Ground-state energy of a 4:1:2 mixture of vortices with Z = 3, 4 and 6 in 2 dimensions

Classical vortices of the species P, Q and R, with charges Z = 3, 4 and 6, fill a plane in the proportions 4:1:2. The pair energy is −Z_i Z_j ln r. A rigid background of charge density −1 neutralizes them, so a formula unit takes the area 28. Bound E₀, the infimum of the energy per formula unit P₄QR₂ over all periodic arrangements, with any cell.

Bounds are rounded outwards (lower ones down, upper ones up). Gaps and other differences come from the printed bounds.

Spread each charge over a disc of radius a. That can only lower the repulsions, and the smeared system's field energy is nonnegative. Undoing the self-energy and the change in the background's attraction leaves (Z²/2)(ln a − 1/4) − πZa²/4 per particle (Onsager, Lieb and Narnhofer). With one radius for all, the best area is ΣZ²/ΣZ = 124/28, so a = 1.187 and E₀ ≥ −35.86 (bounds use the unrounded a). It's better to let each cover just the background that it neutralizes, which gives Z²(½ ln a − 3/8):
species | a | bound per particle | number
P | 0.97721 | −3.478765 | 4
Q | 1.1284 | −5.033743 | 1
R | 1.3820 | −7.676734 | 2
The sum is E₀ ≥ −34.3023.

Neutral crystals can coexist as thick slabs, and their energies add. The table gives Ewald energies per particle. It has the pure crystals and the best compounds tried (overall or for this composition), whose free parameters are tuned within a range.
formula | structure type | if unmixed | change | value, at most
P | triangular | – | – | −3.473150
Q | triangular | – | – | −5.023761
R | triangular | – | – | −7.654278
PQ₂ | centred honeycomb | −4.506891 | 0.010 | −4.496867
PQ₂ | double rows (b/a = 4.93) | −4.506891 | 0.013 | −4.493731
P₂Q | centred honeycomb | −3.990020 | 0.0065 | −3.983524
P₄R | squares in squares | −4.309376 | 0.014 | −4.295376
The lowest combination with the right composition is 4 P + Q + 2 R, with E ≤ −34.2249. This state is 0.0774 above the better smearing bound. Overlaps account (from unrounded values) for 3.7% (P–P), 1.6% (Q–Q) and 7.3% (R–R), and field energy for the rest.

More generally, replace each pair energy by a smooth h_ij(r) that is no larger. If the matrix of Fourier transforms ĥ_ij(k) is positive semidefinite, the sum of h over all pairs and self-pairs is a sum of squares over k, so keeping k = 0 alone gives E₀ ≥ [Σ n_i n_j ∫(h_ij − v_ij)/28 − Σ n_i h_ii(0)]/2, where n = 4, 1, 2 and v_ij is the true pair energy. A semidefinite program takes h_ij as a Gaussian-smoothed pair energy plus a polynomial in r² times a Gaussian, and interval arithmetic verifies it. Its dual is the relaxed optimum, a set of neighbour shells (uncertified, and counted only above 0.02 neighbours) that no crystal need have. The uniform discs aren't among these functions, which is why a low degree can do worse. The table has the nearest shell of the pairs with R. Gaps are relative to ΣZ² = 124, the coupling of a formula unit.
method | R around P | R around Q | R around R | lower bound | gap | seconds (per Gaussian width)
one radius | – | – | – | −35.86 | 1.3% | –
own radii | – | – | – | −34.3023 | 0.062% | –
degree 3 | 0.083 at 2.32 | 2.18 at 2.43 | 5.37 at 2.68 | −34.503 | 0.22% | 0.9
degree 7 | 1.95 at 2.25 | 0.1 at 2.41 | 2.92 at 2.65 | −34.2511 | 0.021% | 1.7
degree 15 | 2.3 at 2.25 | 2.29 at 2.40 | 1.31 at 2.65 | −34.2377 | 0.010% | 2.9
degree 25 | 2.35 at 2.25 | 1.94 at 2.40 | 1.39 at 2.65 | −34.2369 | 0.0097% | 6.4
So −34.2369 ≤ E₀ ≤ −34.2249. For comparison, P has 6 P around P at 1.86; Q has 6 Q around Q at 2.15; R has 6 R around R at 2.63.

Do the species mix? For one species with Z = 1 at density 1, the same method proves an energy ε of at least −0.6605588 per particle. By scaling, a fully separated state, whatever its crystals, has E ≥ Σ n Z²(ε + ¼ ln Z) ≥ −34.2250, and the pure crystals above give E ≤ −34.2249. No trial state here is below −34.2250, so the bounds only show that mixing saves at most 0.012 per formula unit.